Bounds from closed walks for the Hubbard model on a chain with four-rings and six sites per cell at n = 1

Spin-½ electrons move on an infinite one-dimensional lattice with sites A, B, C, D, E and F in each cell. Each cell's bonds, with the far end's cell offset in brackets, are of four types:
  α: A–B, D–F
  β: A–E, B–C, C–D, E–F
  γ: C–E
  δ: C–E(1)
Coordination numbers are 2 for A, B, D and F, and 4 for C and E.

  H = −Σ_bonds t T_ij + Σ_sites U d_i,

with T_ij = Σ_σ (c†_iσ c_jσ + h.c.), n_i = n_i↑ + n_i↓ and d_i = n_i↑ n_i↓. Here t = 1 and U = 2. There is n = 1 electron per site, and e is the ground-state energy per site. What do closed walks prove about e and ⟨d⟩?

Bounds are rounded outwards (lower ones down, upper ones up). Gaps come from the printed bounds, as does the percentage after “at least”, which is rounded down.

The Langer–Mattis bound. The lattice is bipartite, with A, C and F on one side and B, D and E on the other, so averaging over particle–hole conjugation makes every ⟨n_iσ⟩ = ½. Then b_iσ = (2n_i,−σ − 1)c_iσ has {b, b†} = 1 and ⟨{c, b†}⟩ = 0, so c and b obey Pauli's principle as two orbitals would. Since d = (c†b + b†c)/4 + n_σ/2, H is quadratic in them apart from U/4 per site, and a level ε of the hopping matrix gives the block [[ε, 0.25], [0.25, 0]] for each spin. Filling the negative levels gives
  e ≥ 0.5 − avg √(ε² + 0.25),
where avg is the mean over that matrix's spectrum. The Fermi sea in a staggered magnetic field ±Δ has ⟨d_i⟩ = ¼ − m_i², m_i being its staggered shift of ⟨n_i↑⟩. With |U|m² ≥ 2Δm − Δ²/|U|,
  e ≤ 0.5 + Δ²/2 − avg √(ε² + Δ²).

At wave number k the levels solve ε⁶ − (8 + 2 cos k)ε⁴ + 9ε² − 2 + 2 cos k = 0. Let w count the walks of j steps to each site. Then Σw², averaged over the start, is M_2j = avg ε^2j.
  From A (and likewise B, D and F), by j:
    1: 1 on B, E. Σw² = 2.
    2: 2 on A, C; 1 on C(−1), F. Σw² = 10.
    3: 6 on E; 4 on B; 3 on D; 2 on E(1); 1 on B(−1), D(−1), E(−1). Σw² = 68.
    4: 15 on C; 10 on A; 9 on C(−1), F; 2 on A(−1), F(−1), A(1), C(1), F(1); 1 on C(−2). Σw² = 508.
    5: 43 on E; 25 on B; 24 on D; 21 on E(1); 14 on E(−1); 11 on B(−1), D(−1); 4 on B(1), D(1); 2 on E(2); 1 on B(−2), D(−2), E(−2). Σw² = 3968.
    6: 113 on C; 79 on C(−1); 68 on A; 67 on F; 31 on C(1); 25 on A(−1), F(−1), A(1), F(1); 17 on C(−2); 2 on A(−2), F(−2), A(2), C(2), F(2); 1 on C(−3). Σw² = 31894.
  From C (and likewise E), by j:
    1: 1 on B, D, E, E(1). Σw² = 4.
    2: 4 on C; 2 on A, F; 1 on C(−1), A(1), C(1), F(1). Σw² = 28.
    3: 9 on E; 7 on E(1); 6 on B, D; 2 on B(1), D(1); 1 on B(−1), D(−1), E(−1), E(2). Σw² = 214.
    4: 28 on C; 15 on A, F; 12 on C(−1), C(1); 9 on A(1), F(1); 2 on A(−1), F(−1); 1 on C(−2), A(2), C(2), F(2). Σw² = 1696.
    5: 70 on E; 58 on E(1); 43 on B, D; 21 on B(1), D(1); 17 on E(−1); 15 on E(2); 14 on B(−1), D(−1); 2 on B(2), D(2); 1 on B(−2), D(−2), E(−2), E(3). Σw² = 13762.
    6: 214 on C; 115 on C(−1), C(1); 113 on A, F; 79 on A(1), F(1); 31 on A(−1), F(−1); 20 on C(−2), C(2); 17 on A(2), F(2); 2 on A(−2), F(−2); 1 on C(−3), A(3), C(3), F(3). Σw² = 113578.
So M_2 = (4 × 2 + 2 × 4)/6 = 8/3, M_4 = (4 × 10 + 2 × 28)/6 = 16, M_6 = (4 × 68 + 2 × 214)/6 = 350/3, M_8 = (4 × 508 + 2 × 1696)/6 = 904, M_10 = 21698/3 and M_12 = 59122.

In x = ε², the square root has negative even derivatives and positive odd ones. So Gauss's quadrature overestimates its mean, and Radau's, with an extra node at x = 0, underestimates it.
  One Gauss node, at M_2: e ≥ 0.5 − √(8/3 + 0.25) ≥ −1.2079.
  One Radau node, at M_4/M_2 = 6 with weight M_2²/M_4 = 4/9, and Δ = 0.7: 0.5 + 0.245 − (5/9) × 0.7 − (4/9)√(6 + 0.49) gives e ≤ −0.7761.
More nodes are zeros of the orthogonal polynomials P_(j+1) = εP_j − a_j P_(j−1), with a_j = 8/3, 10/3, 2.325, 1917/1240, 7910/2201, 84444/56161. Each sum is of weight × square root, and its bound is certified from unrounded values.
  Gauss, to M_6: 40x² − 333x + 248 = 0 at 0.82687 and 7.49813; 0.72422 × 1.03772 + 0.27578 × 2.78355 ≈ 1.51918, so e ≥ −1.0192.
  Radau, to M_8, Δ = 0.53: 124x² − 1224x + 1919 = 0 at 1.95502 and 7.91595; 0.33299 × 0.53000 + 0.43842 × 1.49530 + 0.22859 × 2.86301 ≈ 1.48651, so e ≤ −0.8460.
  Gauss, to M_10: 71x³ − 956x² + 3223x − 1582 = 0 at 0.58937, 4.53032 and 8.34509; 0.63705 × 0.91617 + 0.19336 × 2.18639 + 0.16959 × 2.93174 ≈ 1.50360, so e ≥ −1.0036.
  Radau, to M_12, Δ = 0.42: 791x³ − 11840x² + 47647x − 36031 = 0 at 0.97864, 5.45124 and 8.53852; 0.17010 × 0.42000 + 0.51230 × 1.07473 + 0.17702 × 2.37226 + 0.14058 × 2.95210 ≈ 1.45697, so e ≤ −0.8687.
Walks of 16 steps give −0.9993 ≤ e ≤ −0.8717, and of 24 steps give −0.9959 ≤ e ≤ −0.8735, and of 32 steps give −0.9957 ≤ e ≤ −0.8738, in <0.1 s. By Radau's rule the lower formula is at most −0.9956.

Anderson's bound instead spreads one cell of H − μN over equivalent terms of an operator h on the sites A0 B0 C0 D0 E0 E1, numbered from 1, and takes its lowest level over all particle numbers. Sites are named by position, so B1 is site B of cell 1. The best weights, at μ = 1, round to
  h = −2 T_12 − 1.15 T_15 − 2.09 T_23 − 0.76 T_34 − T_35 − T_36 + 3.91 d_1 + 4.11 d_2 − 0.02 d_4 + 4.26 d_3 − 0.35 d_5 + 0.09 d_6 − 1.96 n_1 − 2.05 n_2 + 0.01 n_4 − 2.13 n_3 + 0.18 n_5 − 0.05 n_6.
With 0, 1, 2, … electrons the lowest levels are about 0.00, −5.25, −9.58, −11.15, −11.975, −11.979, −11.979, −11.978, −11.969, −11.15, −9.58, −5.26, 0.00. The proved minimum gives e ≥ [−11.9795 + 1 × 6]/6 ≥ −0.9966. A separate certificate, not shown, has less rounded coefficients, and its own minimum over all particle numbers gives −0.9963.
Below, U varies, and the best bounds' gap is relative to |upper bound|.
U | Langer–Mattis | cluster | upper bound | gap
0.5 | −1.2514 | −1.2983 | −1.2324 | 1.5%
1 | −1.1537 | −1.1882 | −1.1092 | 4.0%
2 | −0.9957 | −0.9963 | −0.8738 | 14%
4 | −0.7749 | −0.7160 | −0.5662 | 26%
8 | −0.5253 | −0.4352 | −0.3174 | 37%
The cluster is better at U = 4 and 8. At large U the two formulas tend to −(16/3)/|U| and −(8/3)/|U|.

At U = 2, a matrix-product state of bond dimension 100 improves the upper bound to −0.9302, so at least 46% of the gap between the two 32-step bounds lies on the upper side. Thus −0.9957 ≤ e ≤ −0.9302. The lower bound comes from walks of 32 steps, by a separate certificate that is not shown. Since e is concave in U with slope ⟨d⟩, the chord to U = 4 gives ⟨d⟩ ≥ (−0.7160 + 0.9302)/2 ≥ 0.107, and that to U = 0.5 gives ⟨d⟩ ≤ (−0.9302 + 1.2514)/1.5 ≤ 0.215. Uncertified, the lower formula's slope is 0.138, and the best trial state has 0.177.